Ground state of 6 particles with the Coulomb repulsion 1/r on a prolate spheroid

6 identical classical particles lie on the spheroid ρ² + (z/1.5)² = 1 (ρ is the distance from the z axis). Each of the 15 pairs adds v = 1/r, with r the straight-line distance. Enclose the lowest energy E₀ over all configurations.

Bounds, including the cost of any other n, are rounded outwards (lower ones down, upper ones up). Gaps come from the printed bounds.

The tangent in r² at r = 2.32 gives v ≥ 0.64655 − 0.040042r² (rounded outwards). All points lie in a ball of squared radius 2.25, so Σ_pairs r² ≤ 81, and E₀ ≥ 6.45. A regular 6-gon at ρ = 1 has the distances 1, 1.732, 2. Unrounded, they give v = 1.00, 0.577, 0.500, so E₀ ≤ 10.97.

The best of 600 numerical descents (point group C2v), with its particles grouped by place on the meridian, and with distances and energies from the unrounded positions:
particles | ρ | z | azimuths φ (°) | nearest r | Σv within
1 | 0.32 | 1.421 | 63 | 1.267 | 0
1 | 0.818 | 0.863 | 243 | 1.267 | 0
2 | 1 | 0 | 0 126 | 1.683 | 0.560064
1 | 0.818 | −0.863 | 243 | 1.267 | 0
1 | 0.32 | −1.421 | 63 | 1.267 | 0
Pairs between rows add 0.789227 (1 with 2), 1.188071 (1 with 3), 0.391832 (1 with 4), 0.351820 (1 with 5), 1.126702 (2 with 3), 0.579149 (2 with 4), 0.391832 (2 with 5), 1.126702 (3 with 4), 1.188071 (3 with 5), 0.789227 (4 with 5). The total, verified and rounded up, gives E₀ ≤ 8.48270.

Let K(x, x′) = Σ_m K_m(s, s′) cos m(φ − φ′), s being the place on the meridian. If each K_m is a positive semidefinite form in a few functions of s, then Σ_ij K, with i = j included, is a sum of squares. Subtracting it and sharing the one-body terms among the pairs gives E₀ ≥ 15 min [v − 2K(x, x′) + W(x) + W(x′)] with W = −K(x, x)/5. With functions adapted to the trial configuration above, a semidefinite program picks K at sampled positions, and the minimum is then bounded rigorously on small cells that cover all positions. Its dual, the relaxed optimum, is a pair distribution that no configuration need have. The table gives its (uncertified) particle count and mean z in zones cut midway between the rows above. Gaps are relative to 6a|v′(a)| = 4.72, with a = 1.27 the median nearest distance.
functions for m = 0, 1, … | relaxed optimum | lower bound | gap | seconds
3 1 | 1 at 1.28, 1.98 at 0.89, 0.02 at 0.02, 2 at −0.88, 1 at −1.29 | 7.989 | 10% | 3.9
4 2 1 | 1.53 at 1.5, 0.06 at 0.68, 2.82 at ≈0, 0.06 at −0.67, 1.53 at −1.5 | 8.252 | 4.9% | 4.3
6 4 2 1 | 1.02 at 1.47, 1.03 at 0.73, 1.93 at −0.01, 0.98 at −0.72, 1.04 at −1.46 | 8.4694 | 0.28% | 4.5
8 6 4 3 2 | 1.01 at 1.42, 0.94 at 0.86, 2.11 at ≈0, 0.95 at −0.86, 0.99 at −1.42 | 8.47988 | 0.060% | 4.5
11 8 7 6 5 3 2 | 1 at 1.42, 0.99 at 0.86, 2.02 at ≈0, 0.99 at −0.86, 1 at −1.42 | 8.48208 | 0.013% | 6.0

Most of the best kernel's gap of 0.00062 is lost in passing from sampled positions to whole cells.

The number n of particles with |z| < 1.5 cos(13π/32) ≈ 0.435 is 2 in the trial and 2.02 in the best kernel's relaxed optimum. Once n is fixed, pairs with two, one or no particles there can have separate minima. For n = 2 a new kernel gives 1 × 0.56542143 + 8 × 0.56543502 + 6 × 0.56553821 ≥ 8.48213. One more kernel is made for n = 0 to 1 together and one for n = 3 to 6 together (22 s in all), and each n takes the best bound from any kernel, the earlier ones included:
n | E, at least
0 | 8.49745
1 | 8.48848
2 | 8.48213
3 | 8.48655
4 | 8.49747
5 to 6 | 8.50345
Every ground state thus has n = 2, and any other n costs at least 0.0038 more. In all, 8.48213 ≤ E₀ ≤ 8.48270, a gap of 0.012% against the tangent's 43%.